Relaxation rate of a birth–death process with pairwise autocatalysis

A count n = 0, 1, 2, … rises by one at rate b(n) = 12 + 4n + 0.1n(n − 1) (inflow + division + pairwise autocatalysis) and falls by one at rate d(n) = 0.05n(n − 1)(n − 2) + 3n²/(n² + 36) (three-body loss + sigmoidal predation). Bound the generator's gap Δ, with no cut-off on n.

Bounds are rounded outwards (lower ones down, upper ones up), and the constant B in Hardy's inequality is rounded up. Percentages come from the printed bounds.

For any observable f, the differences f(n+1) − f(n) decay under a tridiagonal matrix whose row n is −d(n), a(n) = b(n) + d(n+1), −b(n+1). Constants drop out, so its lowest level is Δ. A positive trial vector with successive ratios v(n) gives Chen's Barta-type bound Δ ≥ inf κ(n), κ = a(n) − d(n)/v(n−1) − b(n+1)v(n).
With v = 1, κ = (3n⁶ − n⁵ + 125n⁴ − 455n³ − 2348n² − 10764n − 104400)/[20(n² + 36)(n² + 2n + 37)], and runs −145/37, −3.98, −3.8, −3.38, −2.69, −1.73, …. Its least value is at n = 1, and gives no bound.

From π(n+1)/π(n) = b(n)/d(n+1), the equilibrium π runs 1.1×10⁻¹⁰, 1.6×10⁻⁸, 8.7×10⁻⁷, 0.000020, 0.00023, 0.0016, 0.0071, 0.023, 0.054, 0.097, 0.141, 0.166, 0.162, 0.135, 0.096, 0.059, 0.032, 0.016, 0.0068, 0.0027, …, with median 12. Hardy's inequality gives Δ ≥ 1/(4B), where B is the largest product of a tail's probability and the resistance Σ1/(πb) between it and the median. From the unrounded π, the largest on each side are 1.107×10⁻¹⁰ × 7.565×10⁸ for n ≤ 0 and 0.2142 × 0.1775 for n ≥ 14. So Δ ≥ 1/(4 × 0.0838) ≥ 2.98.

To force κ ≥ x, take p(n) = b(n+1)v(n) from the pivots p(n) = a(n) − x − b(n)d(n)/p(n−1). Long values of b, d and a are shown to five digits, but used unrounded:
n | b | d | a | p at x = 10.2, rounded down | at 10.3, up
0 | 12 | 0 | 447/37 | 1.881 | 1.782
1 | 16 | 3/37 | 16.3 | 5.41 | 5.272
2 | 20.2 | 0.3 | 21.1 | 9.779 | 9.651
3 | 24.6 | 0.9 | 1737/65 | 14.25 | 14.13
4 | 29.2 | 138/65 | 33.430 | 18.87 | 18.75
5 | 34 | 258/61 | 41.5 | 23.67 | 23.54
6 | 39 | 7.5 | 8709/170 | 28.67 | 28.51
7 | 44.2 | 2079/170 | 62.92 | 33.86 | 33.67
8 | 49.6 | 18.72 | 4997/65 | 39.25 | 39.01
9 | 55.2 | 1773/65 | 93.406 | 44.84 | 44.51
10 | 61 | 1299/34 | 112.81 | 50.63 | 50.16
11 | 67 | 51.812 | 135.4 | 56.63 | 55.9
12 | 73.2 | 68.4 | 161.47 | 62.85 | 61.61
13 | 79.6 | 88.273 | 191.33 | 69.33 | 66.99
14 | 86.2 | 111.73 | 225.29 | 76.16 | 71.22
15 | 93 | 8067/58 | 19245/73 | 83.59 | 71.71
16 | 100 | 12456/73 | 306.67 | 92.34 | 58.43
17 | 107.2 | 206.67 | 354.7 | 104.5 | −34.76
18 | 114.6 | 247.5 | 408.03 | 126.4 | –
19 | 122.2 | 293.43 | 466.95 | – | –
As p(18) ≥ b(19), continue with v = 1. Then κ(19 + j) − 10.2 ≥ (3j⁶ + 341j⁵ + 16071j⁴ + 401063j³ + 5558310j² + 40135532j + 115363512)/[20(j² + 38j + 397)(j² + 40j + 436)] ≥ 0, so Δ ≥ 10.2. The pivot −34.76 shows that a finite block has a level at or below 10.3, so Δ ≤ 10.3.

The same two tests, with x optimized:
pivots kept | tail v | Δ ≥ | Δ ≤ | width over the best upper bound | seconds
3 | 1 | none | 11.8 | – | 0.2
7 | 1 | none | 11.8 | – | 0.2
10 | 1 | 3.75 | 11.8 | 79% | 0.2
14 | 1 | 9.20 | 11.3 | 21% | 0.2
17 | 1 | 10.144 | 10.38 | 2.3% | 0.2
21 | 1 | 10.2151 | 10.2185 | 0.033% | 0.2
24 | 1 | 10.2158 | 10.2159 | <0.001% | 0.2

So 10.2158 ≤ Δ ≤ 10.2159, a width of under 0.001% of the upper bound. Hardy reaches 29% of that bound. The test function n has ⟨b⟩/Var n ≈ 71.6/5.70, about 1.23 times that bound (uncertified).